18 electrons in a two-dimensional parabolic dot

N = 18 electrons have H = Σ½(pᵢ² + rᵢ²) + ΣV(rᵢⱼ) on ℝ², in oscillator units, with V = 2/r for each of 153 pair distances r. The ratio of the oscillator length to the effective Bohr radius is thus 2. E is the ground-state energy.

Bounds are rounded outwards (lower ones down, upper ones up), and the constants in the tangent bound in the safe direction. Gaps come from the printed numbers.

Filling shells gives 2 × 1 + 4 × 2 + 6 × 3 + 6 × 4 = 52 for V = 0, of which 51 is internal. Keeping fractions x of the internal kinetic energy and y of the trap leaves 51√(xy).

Tangent: convexity in r² gives 1/r ≥ 3/(2 × 3.6) − r²/(2 × 3.6³). Over 153 pairs that uses 18 × 2/3.6³ ≤ 0.77161 of the trap, so E ≥ 1 + 51√0.22839 + 459/3.6, at least 152.87.

Pairs: give them 0.4 of the kinetic energy and 0.87 of the trap, as 0.8p²/18 + 0.87r²/36 + 2/r each. Its levels are certified to be at least 0.9238 if even and 0.9277 if odd, and the Young diagram [2⁹] allows the most even pairs, (153 − 63)/2 = 45. So E ≥ 1 + 51√(0.6 × 0.13) + 45 × 0.9238 + 108 × 0.9277 ≥ 157.00. Giving them everything, as Hall and Post do, yields 155.78.

Onsager: centre a countercharge 18 on the centre of mass, ρ = 0, with surface density ∝ √(4.75² − ρ²). In the plane its potential is at least 13.5π(1 − ρ²/45.125)/4.75, and its self-energy is 97.2π/4.75. Spreading each electron on a sphere of radius 4.75/√54 costs at most √54/4.75. As field energy is positive, ΣV + 0.79147 × ½Σρᵢ² ≥ 2 × (96.430 − 27.847) up to rounding, so E ≥ 1 + 51√0.20853 + 137.166, at least 161.45.

From above, average the C(8, 6) determinants of least quanta at internal frequency Ω. By relative quanta q, with 1/r in units of √(πΩ/2):
q | pairs | ⟨1/r⟩ | product
0 | 1119/64 | 1 | 17.484
1 | 13149/224 | 1/2 | 29.350
2 | 7899/448 | 1/2 | 8.816
3 | 4311/112 | 3/8 | 14.434
4 | 3615/448 | 3/8 | 3.026
5 | 2565/224 | 5/16 | 3.578
6 | 75/64 | 5/16 | 0.366
The sum is 77.054, so the energy is 1 + 25.5(Ω + 1/Ω) + 193.146√Ω, and Ω = 0.37 gives E ≤ 196.85.

Relative to the shift 196.85 − 52, the gaps are 30% for the tangent, 28% for pairs and 24% for Onsager, so 161.45 ≤ E ≤ 196.85.

For other N:
N | free | tangent point | tangent bound | radius | Onsager | Ω | upper
9 | 19 | 2.9 | 47.45 | 3.95 | 45.35 | 0.43 | 60.06
17 | 48 | 3.55 | 138.95 | 4.65 | 145.69 | 0.38 | 178.69
19 | 56 | 3.65 | 167.25 | 4.8 | 177.87 | 0.37 | 215.66
36 | 146 | 4.45 | 487.73 | 5.8 | 556.16 | 0.33 | 639.01